Bose–Hubbard model on the honeycomb lattice at fixed chemical potential: moment bootstrap

Each site of the infinite honeycomb lattice holds any number of bosons, n = b†b. A site has 3 neighbours.
H = −Σ_⟨ij⟩ (b_i†b_j + h.c.) + 5 Σ n_i(n_i − 1) − 4 Σ n_i.
Bound e, the lowest energy per site over all particle numbers.

Bounds and proved ranges are rounded outwards (lower ends down, upper ends up). Gaps come from the rounded bounds.

For a first lower bound, dropping (b_i − b_j)†(b_i − b_j) ≥ 0 from every bond leaves 5n(n − 1) − 7n on each site. For n = 0, 1, 2, … this convex function starts 0, −7, −4, 9, so e ≥ −7.

Trial states give the upper bounds −4.480 from a mean-field product with ⟨n⟩ = 1.05 and |⟨b⟩| = 0.78; −4.564 from a product of clusters of 4 sites.

The bootstrap works with the moments of a large periodic lattice's ground state, which stays a ground state when averaged over the space group, complex conjugation and the global phase. Let 1 be a neighbour of site 0, and average over the choices. Then
e = −4⟨n⟩ + 5⟨b†²b²⟩ − 3⟨b₀†b₁⟩.
Minimizing this under constraints that the ground state obeys gives a lower bound. For any operators O, the matrix ⟨O†O′⟩ is positive (positivity), and ⟨[H, O]⟩ = 0 (stationarity). As no O can lower the energy, the matrix G(O, O′) = ½⟨O†[H, O′] + O′†[H, O]⟩ is positive too (stability). For example,
G(b, b) = 4⟨n⟩ − 10⟨b†²b²⟩ + 3⟨b₀†b₁⟩
G(b†, b†) = −4 + 16⟨n⟩ + 10⟨b†²b²⟩ − 3⟨b₀†b₁⟩
G(n, n) = 3⟨b₀†b₁⟩
G(b², b²) = −2⟨b†²b²⟩ − 20⟨b†³b³⟩ + 6⟨b₀†²b₀b₁⟩
G(b†b², b†b²) = −6⟨b†²b²⟩ − 26⟨b†³b³⟩ − 10⟨b†⁴b⁴⟩ + 6⟨b₀†²b₀b₁⟩ + 3⟨b₀†³b₀²b₁⟩
G(b†², b†²) = 4 + 128⟨n⟩ + 122⟨b†²b²⟩ + 20⟨b†³b³⟩ − 12⟨b₀†b₁⟩ − 6⟨b₀†²b₀b₁⟩
G(b, b†b²) = −6⟨b†²b²⟩ − 10⟨b†³b³⟩ + 3⟨b₀†²b₀b₁⟩

The first rung is positivity for the operators 1, b₀², b₀³, and b, b† and n on site 0 and its 3 neighbours. Later rungs add stationarity and stability, which grow with the moments in use, and these groups of operators with their adjoints (not counting any that the first rung has):
hops (24 operators): b_i†b_j, n_j on bonds with an end within one step
far (30 operators): b within three steps
two-step (18 operators): b_i†b_k for two-step paths that contain site 0
cubics (104 operators): b_i, n_i b_i, n_i b_j, b_i†b_j² on the hops' bonds
pairs (37 operators): b_i², b_i b_j there
quartics (55 operators): b_i†²b_i², b_i†²b_i b_j, n_i n_j there
integers: ⟨O†(n₀ − m)(n₀ − m − 1)O′⟩ is positive, for m = 0…3 and O of degree 2 or less
Each dual certificate is checked in interval arithmetic. Its residual is controlled by a priori bounds ⟨b†ᵏbᵏ⟩ ≤ 1.7, 1.2, 0.56, 0.39, … for k = 1, 2, …, which follow from G(bᵏ, bᵏ) ≥ 0.

Each row keeps the earlier constraints. Where there was a choice, the first column shows the gap that each candidate would leave, and the best was taken. Gaps to −4.564 are relative to the size of the best trial state's hopping energy, which is 1.84.
gap if added | added | moments | largest matrix | e ≥ | gap | seconds (other candidates excluded)
– | first rung | 7 | 5 | −7.201 | 143% | 0.03
– | stationarity and stability | 11 | 5 | −7.201 | 143% | 0.03
hops 28%, far 143%, two-step 92%, cubics 37%, pairs 143%, quartics 113%, integers 132% | hops | 111 | 29 | −5.074 | 28% | 0.1
far 28%, two-step 26%, cubics 23%, pairs 25%, quartics 19%, integers 28% | quartics | 316 | 84 | −4.915 | 19% | 0.6
far 19%, two-step 16%, cubics 15%, pairs 19%, integers 18% | cubics | 1182 | 84 | −4.843 | 15% | 5
far 14%, two-step 13%, pairs 15%, integers 15% | two-step | 1360 | 102 | −4.805 | 13% | 8
far 12%, pairs 13%, integers 13% | far | 1470 | 102 | −4.791 | 12% | 10
pairs 12%, integers 12% | integers | 1560 | 102 | −4.784 | 12% | 9
– | pairs | 1641 | 102 | −4.783 | 12% | 12
The last rung has 117 stationarity equations. Its gap is 24% without stability, 23%* without quartics, 16% without hops, 14% without cubics, 14% without two-step, 13% without far and still 12% without any one of integers, stationarity or pairs. An asterisk means that the solver stalled short of the optimum, and the entry is the best that was certified with those constraints or some of them.

Some optimal moments of the first and last rungs follow. They are uncertified, and quantities at an optimum use their unrounded values. Extremizing a moment on the last rung, with the energy held below the best trial state's, proves a range for it. A dash marks a first-rung moment that isn't in e, or a range that wasn't calculated.
moment | first rung | last rung | proved range
⟨n⟩ | 1.20 | 1.05 | 0.93 to 1.14
⟨b†²b²⟩ | 0.24 | 0.27 | 0.08 to 0.41
⟨b₀†b₁⟩ | 1.20 | 0.65 | 0.33 to 0.77
⟨n₀n₁⟩ | – | 1.047 | –
⟨b†³b³⟩ | – | 0.016 | –
At the last optimum, G(b, b†b²)² ≤ G(b, b) G(b†b², b†b²) reads 0.515² ≤ 3.44 × 0.632. The bounds leave open whether the density is exactly 1. Maximizing e under the same constraints, with no trial state, gives e ≤ −3.731. In all, −4.783 ≤ e ≤ −4.564. Fitted to the last rung's moments, the operator A ≈ b₀ + 2.61n₀b₀ − 0.62 Σ_j b_j + 0.031n₀ Σ_j b_j − 0.45 Σ_j n_j b_j has ⟨A†A⟩ = 0.019 before rounding, against 1.0 for its first term alone, so its square is a nearly tight constraint.

With stationarity, stability, hops, quartics and cubics added, at other chemical potentials:
coefficient of Σ n | e ≥ | trial state's e | ⟨n⟩
1 | −0.63 | −0.51 | 0.36 to 0.68
−3/2 | −2.46 | −2.19 | 0.69 to 1.02
−13/2 | −7.76 | −7.45 | 1.09 to 1.49
−9 | −11.39 | −11.00 | 1.36 to 1.76